3 bosons with Coulomb and linear forces in 2D

In the 2D continuum (ħ = 1), 3 bosons have H = Σ pᵢ²/2 + Σ (−1/rᵢⱼ + 2rᵢⱼ), with 3 pairs. Bound the lowest energy E at zero total momentum.

Final and intermediate bounds are rounded outwards (lower ones down, upper ones up), with their coefficients rounded in the safe direction. Gaps come from the printed numbers.

1. Hall and Post's identity. At zero total momentum Σ pᵢ² = Σ (pᵢ − pⱼ)²/3, so H is 2/3 of a sum over pairs of h = −∇² − 3/(2r) + 3r.

2. A Coulomb envelope. Positive powers of r are convex in 1/r, so they lie above their tangents, and −∇² − g/r ≥ −g²/(2ℓ + 1)² at angular momentum ℓ.
Touching at r = 0.3, h ≥ −∇² + 1.8 − 1.77/r ≥ 1.8 − 1.77²/1 = −1.3329.
So E ≥ 2(−1.3329) ≥ −2.666.

3. Local energies. If φu > 0 and Q = r(h − ε)(φu)/φ ≥ 0, then h ≥ ε at that angular momentum, by Barta's inequality. The polynomial u is the series solution of Q = 0, cut off and rounded down.
ε = −0.82, φ = exp(−2.5r): Q = −ru″ − (1 − 5r)u′ + (1 − 5.43r + 3r²)u.
Then u = 1 + r gives Q ≥ 0.57r − 2.43r² + 3r³ ≥ 0, as 2.43² ≤ 4·0.57·3.
ε = −0.64, φ = exp(−3.1r): Q = −ru″ − (1 − 6.2r)u′ + (1.6 − 8.97r + 3r²)u.
Then u = 1 + 1.6r + 0.877r² gives Q ≥ 0.002r + 0.926r² − 3.067r³ + 2.631r⁴ ≥ 0, as 3.067² ≤ 4·0.926·2.631.
ε = −0.598, φ = exp(−3.5r): Q = −ru″ − (1 − 7r)u′ + (2 − 11.652r + 3r²)u.
Then u = 1 + 2r + 1.587r² + 0.5653r³ gives Q ≥ 0.0003r² + 0.51017r³ − 1.8259r⁴ + 1.6959r⁵ ≥ 0, as 1.8259² ≤ 4·0.51017·1.6959.
The first polynomial gives E ≥ 2(−0.82) = −1.64, and the last E ≥ 2(−0.598) = −1.196.

4. A trial state. With all 3 in exp(−r²/2), the relative motion has the oscillator energy 2, half of it kinetic, and Σ⟨1/rᵢⱼ⟩ = 3·√(π/2) ≥ 3.7599 and Σ⟨rᵢⱼ⟩ = 3·√(π/2) ≤ 3.7600.

5. The upper bound. Stretching that state by t gives ⟨H⟩ ≤ 1/t² − 3.7599/t + 7.52t. At t = 0.4, E ≤ −0.141.

Result: −1.196 ≤ E ≤ −0.141. Relative to the trial state's kinetic energy, 1/0.4² = 6.25, the gaps are 40.4% (Coulomb envelope), 24.0% (first polynomial) and 16.9% (last polynomial). The pair's numerical solution, which guided each ε, would give −1.146 (uncertified).

Second case. 3 bosons have H = Σ pᵢ²/2 + Σ (−1/rᵢⱼ + 5rᵢⱼ), with 3 pairs.

1. Hall and Post's identity. At zero total momentum Σ pᵢ² = Σ (pᵢ − pⱼ)²/3, so H is 2/3 of a sum over pairs of h = −∇² − 3/(2r) + 15r/2.

2. A Coulomb envelope.
Touching at r = 0.25, h ≥ −∇² + 3.75 − 1.96875/r ≥ 3.75 − 1.96875²/1 ≥ −0.126.
So E ≥ 2(−0.126) ≥ −0.26.

3. Local energies.
ε = 0.9, φ = exp(−3r): Q = −ru″ − (1 − 6r)u′ + (1.5 − 9.9r + 7.5r²)u.
Then u = 1 + 1.5r gives Q ≥ 1.35r − 7.35r² + 11.2r³ ≥ 0, as 7.35² ≤ 4·1.35·11.2.
ε = 1.30, φ = exp(−3.9r): Q = −ru″ − (1 − 7.8r)u′ + (2.4 − 16.51r + 7.5r²)u.
Then u = 1 + 2.4r + 1.992r² gives Q ≥ 0.002r + 3.732r² − 14.888r³ + 14.94r⁴ ≥ 0, as 14.888² ≤ 4·3.732·14.94.
ε = 1.39, φ = exp(−4.5r): Q = −ru″ − (1 − 9r)u′ + (3 − 21.64r + 7.5r²)u.
Then u = 1 + 3r + 3.59r² + 1.99r³ gives Q ≥ 0.06r² + 4.512r³ − 16.14r⁴ + 14.92r⁵ ≥ 0, as 16.14² ≤ 4·4.512·14.92.
ε = 1.42, φ = exp(−5.1r): Q = −ru″ − (1 − 10.2r)u′ + (3.6 − 27.43r + 7.5r²)u.
Then u = 1 + 3.6r + 5.562r² + 4.693r³ + 2.183r⁴ gives Q ≥ 0.002r + 0.003r² + 0.00694r³ + 9.9112r⁴ − 24.683r⁵ + 16.372r⁶ ≥ 0, as 24.683² ≤ 4·9.9112·16.372.
The first polynomial gives E ≥ 2·0.9 = 1.8, and the last E ≥ 2·1.42 = 2.84.

4. A trial state. As in the last case.

5. The upper bound. Stretching that state by t gives ⟨H⟩ ≤ 1/t² − 3.7599/t + 18.8t. At t = 0.34, E ≤ 3.99.

Result: 2.84 ≤ E ≤ 3.99. Relative to the trial state's kinetic energy, 1/0.34² ≈ 8.65, the gaps are 49.1% (Coulomb envelope), 25.3% (first polynomial) and 13.3% (last polynomial). The pair's numerical solution would give 2.92 (uncertified).

Third case. 3 bosons have H = Σ pᵢ²/2 + Σ (−1/rᵢⱼ + 12rᵢⱼ), with 3 pairs.

1. Hall and Post's identity. At zero total momentum Σ pᵢ² = Σ (pᵢ − pⱼ)²/3, so H is 2/3 of a sum over pairs of h = −∇² − 3/(2r) + 18r.

2. A Coulomb envelope.
Touching at r = 0.2, h ≥ −∇² + 7.2 − 2.22/r ≥ 7.2 − 2.22²/1 ≥ 2.271.
So E ≥ 2·2.271 ≥ 4.54.

3. Local energies.
ε = 4.4, φ = exp(−3.7r): Q = −ru″ − (1 − 7.4r)u′ + (2.2 − 18.09r + 18r²)u.
Then u = 1 + 2.2r gives Q ≥ 3.03r − 21.8r² + 39.6r³ ≥ 0, as 21.8² ≤ 4·3.03·39.6.
ε = 5.0, φ = exp(−5r): Q = −ru″ − (1 − 10r)u′ + (3.5 − 30r + 18r²)u.
Then u = 1 + 3.5r + 4.31r² gives Q ≥ 0.01r + 14.28r² − 66.3r³ + 77.58r⁴ ≥ 0, as 66.3² ≤ 4·14.28·77.58.
ε = 5.22, φ = exp(−5.7r): Q = −ru″ − (1 − 11.4r)u′ + (4.2 − 37.71r + 18r²)u.
Then u = 1 + 4.2r + 6.95r² + 5.25r³ gives Q ≥ 0.01r + 0.018r² + 15.11r³ − 72.88r⁴ + 94.5r⁵ ≥ 0, as 72.88² ≤ 4·15.11·94.5.
ε = 5.32, φ = exp(−6.4r): Q = −ru″ − (1 − 12.8r)u′ + (4.9 − 46.28r + 18r²)u.
Then u = 1 + 4.9r + 10.11r² + 11.06r³ + 6.200r⁴ gives Q ≥ 0.01r + 0.043r² + 0.0072r³ + 17.943r⁴ − 87.856r⁵ + 111.6r⁶ ≥ 0, as 87.856² ≤ 4·17.943·111.6.
The first polynomial gives E ≥ 2·4.4 = 8.8, and the last E ≥ 2·5.32 = 10.64.

4. A trial state. As in the last case.

5. The upper bound. Stretching that state by t gives ⟨H⟩ ≤ 1/t² − 3.7599/t + 45.12t. At t = 0.28, E ≤ 11.97.

Result: 10.64 ≤ E ≤ 11.97. Relative to the trial state's kinetic energy, 1/0.28² ≈ 12.8, the gaps are 58.0% (Coulomb envelope), 24.8% (first polynomial) and 10.4% (last polynomial). The pair's numerical solution would give 10.80 (uncertified).